⁸⁷Rb in the f5/2–p3/2–p1/2–g9/2 shell model with a quadrupole force

⁸⁷Rb is modelled as nine protons outside an inert ⁷⁸Ni core, in the finite basis of the orbits 0f5/2, 1p3/2, 1p1/2 and 0g9/2 at ε = 0, 1.1, 2.5 and 4 MeV. They interact only through the force −0.03 MeV·(r₁r₂/b²)² P₂(cos θ₁₂) between distinct nucleons, for oscillator orbitals of length b. Bound the ground-state energy E, the lowest of 36,998 levels.

Bounds are rounded outwards (lower ones down, upper ones up). Gaps come from the printed numbers.

Some diagonal elements of the interaction V, in MeV:
f5/2–f5/2, J = 0, 2, 4: −0.139, −0.014, 0.069
f5/2–p3/2, J = 1…4: −0.090, −0.002, 0.092, −0.024
f5/2–p1/2, J = 2, 3: −0.017, 0.084
p3/2–p3/2, J = 0, 2: −0.121, 0.073
p3/2–p1/2, J = 1, 2: 0.121, 0.024
p1/2–p1/2, J = 0: 0
Between J = 0 pairs in f5/2, p3/2, p1/2, g9/2, V ≈ [−0.139, −0.029, −0.145, 0; −0.029, −0.121, −0.172, 0; −0.145, −0.172, 0, 0; 0, 0, 0, −0.220].

Average over all determinants of (f5/2)⁶ (p3/2)³. Pair counts times means of the unrounded V are 15·0.0278 for f5/2–f5/2, 18·0.0060 for f5/2–p3/2 and 3·0.0405 for p3/2–p3/2. With Σε = 3.3, this centroid gives E ≤ 3.95.

H is the sum over 36 pairs of V + (ε₁ + ε₂)/8, whose lowest eigenvalues are at least −0.178 (J = 0⁺), −0.057 (J = 2⁺), 0.037 (J = 4⁺) and 0.047 (J = 1⁺). So E ≥ 36·(−0.178) ≥ −6.41. By Sasaki's bound one pair state holds at most (9 − 1)/2 = 4 pairs, so filling the multiplets gives E ≥ 4·(−0.178) + 20·(−0.057) + 12·0.037 ≥ −1.41.

Minimizing ⟨H⟩ over two-body density matrices that obey necessary conditions gives a lower bound. Coupled to good angular momentum, the matrix has 65 entries. D, Q and G require ⟨O†O⟩ ≥ 0 for O = aa, a†a† and a†a, and T1 and T2 require ⟨O†O + OO†⟩ ≥ 0 for a†a†a† and a†a†a, in blocks labelled by the rank and parity of O. Where a row's optimum clearly violates a block not yet imposed, one is named.
conditions | blocks, largest size | E ≥ | gap | violated eigenvalue | time
D | 13, 6 | −6.3965 | 3248% | G(1⁺): −9.6 | 30 ms
DQ | 26, 6 | 3.8774 | 17% | G(1⁺): −0.051 | 60 ms
DG | 29, 9 | 3.8022 | 41% | Q(2⁺): −0.12 | 80 ms
DQG | 42, 9 | 3.9240 | 2.5% | T2(5/2⁻): −0.0031 | 90 ms
+T1 | 63, 16 | 3.9253 | 2.1% | T2(5/2⁻): −0.0024 | 0.2 s
+T2 | 88, 50 | 3.9293 | 0.85% | – | 1 s
From above, Hartree–Fock (0.1 s) gives 3.9427 and diagonalization in the better parity sector (18,521 states, 1 s) gives 3.9320. So 3.9293 ≤ E ≤ 3.9320 MeV, with the lower bound from the +T2 row, whose own certificate isn't printed. Gaps to that upper bound are shares of 0.318 MeV, the depth of V's lowest eigenvalue.

Of DQG's 16 G blocks, this matters most. Listed, from unrounded values, are the lowest eigenvalue at the DQ optimum, the MeV lost if the block is dropped, and its squares' value in the trial state.
block | eigenvalue | loss | value
(1⁺) | −0.05 | 0.026 | 0.005

The orbits' occupations (uncertified), and the number of pairs in the fullest J = 0 state, with I the total spin:
optimum | f5/2 | p3/2 | p1/2 | g9/2 | pairs | ⟨I²⟩
DQ | 5.95 | 3.03 | 0.02 | 0.002 | 1.05 | 2.8
DQG | 6.00 | 2.99 | 0.01 | <0.001 | 1.00 | 3.7
+T1 | 6.00 | 3.00 | 0.01 | <0.001 | 1.00 | 3.7
+T2 | 6.00 | 3.00 | 0.01 | <0.001 | 1.00 | 3.7
Hartree–Fock | 6.00 | 3.00 | 0.002 | 0 | 1.00 | 3.8
diagonalization | 6.00 | 3.00 | 0.01 | 0 | 1.00 | 3.8

Neighbouring nuclei, with the same H, have these two lower bounds and upper bound:
nucleus | DQG | +T2 | E ≤
⁸⁵Br | 1.53 | 1.53 | 1.55
⁸⁶Kr | 2.54 | 2.54 | 2.55
⁸⁷Rb | 3.92 | 3.92 | 3.94
⁸⁸Sr | 5.19 | 5.19 | 5.20
⁸⁹Y | 8.19 | 8.19 | 8.20
Removing a proton from ⁸⁷Rb changes E by −1.40 to −1.37 MeV. E(⁸⁶Kr) + E(⁸⁸Sr) − 2E(⁸⁷Rb) is between −0.15 and −0.09, so ⁸⁷Rb lies above its neighbours' mean.